Building the Kantorovich potential of four electrons on 7 sites of a triangular lattice

A finite lattice model has four electrons, at most one per site. Along two unit vectors at 60°, the sites are A (1,0), B (2,0), C (0,1), D (1,1), E (2,1), F (0,2), G (1,2):

   A B
  C D E
   F G

The Coulomb pair energy 36/r is rounded to w = 36, 21, 18 at squared distances r² = 1, 3, 4. The mean occupations are ρ = A 0.3, B 0.4, C 0.45, D 0.55, E 0.65, F 0.75, G 0.9. A plan is a mixture of configurations (lists of occupied sites) with these means, and V is the least mean repulsion of any plan. No quantum state with these occupations has less.

The pair energies are
   B  C  D  E  F  G
A 36 36 36 21 21 18
B    21 36 36 18 21
C       36 18 36 21
D          36 36 36
E             21 36
F                36

Given any potential u on the sites, call a configuration's repulsion minus its sum of u its net energy. If c is the lowest of the 35 net energies, averaging gives V ≥ c + Σ u_i ρ_i. Start from the Hartree potential Σ_{j≠i} w_ij ρ_j, rounded: u = A 96, B 96, C 97, D 124, E 97, F 96, G 93. The lowest is ADEF, with c = 171 − 96 − 124 − 97 − 96 = −242, so V ≥ −242 + 397.8 = 155.8.

If every lowest configuration has at most k electrons in a set S, but ρ(S) > k, raising u on S by δ gains δ(ρ(S) − k), until a fuller configuration ties. Each step scans many sets for an S with a large gain. It lists the configurations that are lowest, then one that ties with them soonest and its present net energy.
1. S = FG has ρ = 1.65 but gets 1 from ADEF. ABFG has 2 there, at 150 − 96 − 96 − 96 − 93 = −231, so δ = 11. Now u = (96, 96, 97, 124, 97, 107, 104), c = −253, V ≥ 162.95.
2. S = CDEFG has ρ = 3.3 but gets at most 3 from ABFG, ADEF. CDEF has 4 there, at 183 − 97 − 124 − 97 − 107 = −242, so δ = 11. Now u = (96, 96, 108, 135, 108, 118, 115), c = −286, V ≥ 166.25.
3. S = BEG has ρ = 1.95 but gets 1 from ADEF, CDEF. AEFG has 2 there, at 153 − 96 − 108 − 118 − 115 = −284, so δ = 2. Now u = (96, 98, 108, 135, 110, 118, 117), c = −288, V ≥ 168.15.
4. S = BDEFG has ρ = 3.25 but gets 3 from ADEF, AEFG, BCFG, CDEF. BDFG has 4 there, at 183 − 98 − 135 − 118 − 117 = −285, so δ = 3. Now u = (96, 101, 108, 138, 113, 121, 120), c = −297, V ≥ 168.9.
5. S = ABCDEG has ρ = 3.25 but gets 3 from ADEF, AEFG, BCFG, BDFG, CDEF. BCDG has 4 there, at 171 − 101 − 108 − 138 − 120 = −296, so δ = 1. Now u = (97, 102, 109, 139, 114, 121, 121), c = −300, V ≥ 169.15.
6. S = BE has ρ = 1.05 but gets 1 from ADEF, AEFG, BCDG, BCFG, BDFG, CDEF, CDEG. BCEF has 2 there, at 150 − 102 − 109 − 114 − 121 = −296, so δ = 4. Now u = (97, 106, 109, 139, 118, 121, 121), c = −304, V ≥ 169.35.

The lowest configurations can now be mixed into ρ, and such a plan attains the bound:
probability | configuration | repulsion | sum of u
0.3 | AEFG | 21 + 21 + 18 + 21 + 36 + 36 = 153 | 457
0.25 | BDFG | 36 + 18 + 21 + 36 + 36 + 36 = 183 | 487
0.25 | CDEG | 36 + 18 + 21 + 36 + 36 + 36 = 183 | 487
0.1 | BCFG | 21 + 18 + 21 + 36 + 21 + 36 = 153 | 457
0.05 | BCEF | 21 + 36 + 18 + 18 + 36 + 21 = 150 | 454
0.05 | CDEF | 36 + 18 + 36 + 36 + 36 + 21 = 183 | 487
Hence V = 0.3·153 + 0.25·183 + 0.25·183 + 0.1·153 + 0.05·150 + 0.05·183 = 169.35, which is 29.44 below the mean field, Σ_{i<j} w_ij ρ_i ρ_j ≈ 198.79. Relative to that 29.44, the gap was 46% initially, 22% after step 1, 4.1% after step 3 and 0.68% after step 5.